From density inequalities to an energy bound: Ho²³⁺

Ho²³⁺ (ruthenium-like holmium) has 44 electrons and a fixed nucleus, with H = Σᵢ(−½∇ᵢ² − 67/rᵢ) + W (continuum, nonrelativistic, atomic units), where W sums 1/rᵢⱼ over 946 pairs. A state with density ρ has kinetic energy T ≥ K∫ρ^(5/3) with K = 2.235 (Lieb–Thirring, with Frank, Hundertmark, Jex and Nam's constant), and ⟨W⟩ ≥ D(ρ) − C∫ρ^(4/3) with C = 1.68 (Lieb–Oxford), where D is the Hartree energy. Use them to bound Ho²³⁺'s lowest energy E.

Bounds are rounded outwards (lower ones down, upper ones up). Gaps and percentages come from the printed numbers.

The Hartree–Fock determinant [Kr] 4d⁸ ³F gives E ≤ −11845. It has T = 11846 against K∫ρ^(5/3) = 8754, and a repulsion 231 below its Hartree energy against the allowance C∫ρ^(4/3) = 500 (ρ spherically averaged). So Lieb–Thirring gives away 3092, or 26% of T, and Lieb–Oxford 269.

Without W, Lieb–Thirring gives E ≥ −1.471 × 67² × 44^(1/3) ≥ −23313, where the exact shells give −67²(2/2 + 8/8 + 18/18 + 16/32) ≥ −15712. To keep W, use D(ρ) ≥ ∫Vρ − D(σ), which drops D(ρ − σ) ≥ 0. Here σ is a sum of Gaussians of charges q and radii a, with the potential V = Σq erf(r/a)/r. Then E ≥ 44μ − D(σ) + ∫min[Kρ^(5/3) − Cρ^(4/3) − (67/r − V + μ)ρ], minimized over ρ at each point. With (q, a) = (0.68, 0.0062), (4, 0.03), (13.2, 0.093), (26.1, 0.26) and μ = −36, E ≥ −18425. That is still 2713 below the bare shells.

Instead, apply Lieb–Thirring only to a share ε of T, just to tame the concave term, and keep the rest exact. As f(ρ) = εKρ^(5/3) − Cρ^(4/3) ≥ −C²ρ/(4εK), that costs about εT + 44C²/(4εK) = 11846ε + 13.9/ε, which suggests ε ≈ 0.034. The full bound is best at ε = 0.033, which leaves 44 electrons in h = −0.4835∇² − 67/r + V − C²/(0.132K), a shift of about 9.57. Then (q, a) = (1.3, 0.013), (5.4, 0.052), (16.4, 0.15), (21, 0.42) gives D(σ) ≤ 3593.84 (the unrounded sum of self-energies near 51.9, 224, 715, 419 and cross terms near 148, 160, 73.3, 629, 302, 871) and, per electron, the lower bounds 1s² −1977.10, 2s² −342.92, 2p⁶ −327.64, 3s² −101.60, 3p⁶ −94.91, 3d¹⁰ −82.57, 4s² −44.56, 4p⁶ −41.87, 4d⁸ −37.08, so E ≥ −8841.22 − 3593.84 ≥ −12436.

A better line under f is a tangent to its convex envelope g, taken at the local value of σ: f(ρ) ≥ g(σ) + g′(σ)(ρ − σ). For ε = 0.047, g = f above ρ = (C/(2εK))³ = 511, where the determinant has about 11 electrons. Now h = −0.4765∇² − 67/r + V + g′(σ), with (q, a) = (0.15, 0.0065), (1.2, 0.015), (5.4, 0.054), (16.4, 0.15), (20.9, 0.42). The tables give its terms at a few radii (adding V's parts as rounded), and then its filled levels beside the unscreened ones.

r | σ | V | g′(σ)
0.01 | 57000 | 15 + 79 + 112 + 123 + 56 = 385 | 173
0.02 | 17100 | 7 + 56 + 108 + 123 + 56 = 350 | 58.5
0.05 | 3440 | 3 + 24 + 87 + 119 + 56 = 289 | 6.08
0.1 | 807 | 1 + 12 + 54 + 107 + 55 = 229 | −5.68
0.2 | 188 | 0.7 + 6.0 + 27.0 + 77.1 + 52.2 = 163.0 | −6.72
0.5 | 12.3 | 0.3 + 2.4 + 10.8 + 32.8 + 37.9 = 84.2 | −6.72
1 | 0.175 | 0.1 + 1.2 + 5.4 + 16.4 + 20.9 = 44.0 | −6.72

subshell | electrons | −67²/(1.906n²) | determinant's orbital energy | level ≥
1s | 2 | −2355 | −1947 | −1913.91
2s | 2 | −589 | −339 | −336.73
2p | 6 | −589 | −324 | −323.86
3s | 2 | −262 | −97.0 | −99.01
3p | 6 | −262 | −90.2 | −92.98
3d | 10 | −262 | −77.7 | −81.55
4s | 2 | −147 | −37.8 | −42.06
4p | 6 | −147 | −34.8 | −39.54
4d | 8 | −147 | −29.7 | −34.92

With D(σ) ≤ 3581.37 (the unrounded sum of self-energies near 1.38, 38.3, 215, 715, 415 and cross terms near 12.4, 16.8, 18.5, 8.42, 130, 147, 67.3, 627, 301, 867) and ∫[σg′(σ) − g(σ)] ≤ 140.90, E ≥ −8616.56 − 3581.37 − 140.90 ≥ −12339. Other shares, with σ refitted, give:

ε | constant shift: E ≥ | tangent: E ≥ | gain
0.01 | −13125 | −13124 | 1
0.02 | −12550 | −12532 | 18
0.09 | −12921 | −12426 | 495
0.2 | −14592 | −12798 | 1794

Evaluating each step in the determinant splits the gap (uncertified):

step | constant, ε = 0.033 | tangent, ε = 0.047
Lieb–Oxford | 269 | 269
Lieb–Thirring on εT | 102 | 145
replacing f by a line | 210 | 72
D(ρ − σ) | 1 | 1
the rest (orbital relaxation, mesh and rounding) | 9 | 7

The pointwise, constant and tangent bounds miss the determinant by 56%, 5.0% and 4.2% of its energy. In the last, Lieb–Oxford causes 54% of the gap. The bound −12339 closes 87% of the bare shells' gap. Onsager's smearing, which needs no share of T, gives the best bound, E ≥ −12063. The pointwise, constant and tangent bounds took 0.3, 0.7 and 4 seconds, but the constant one started from the σ of Onsager's bound, which took 2.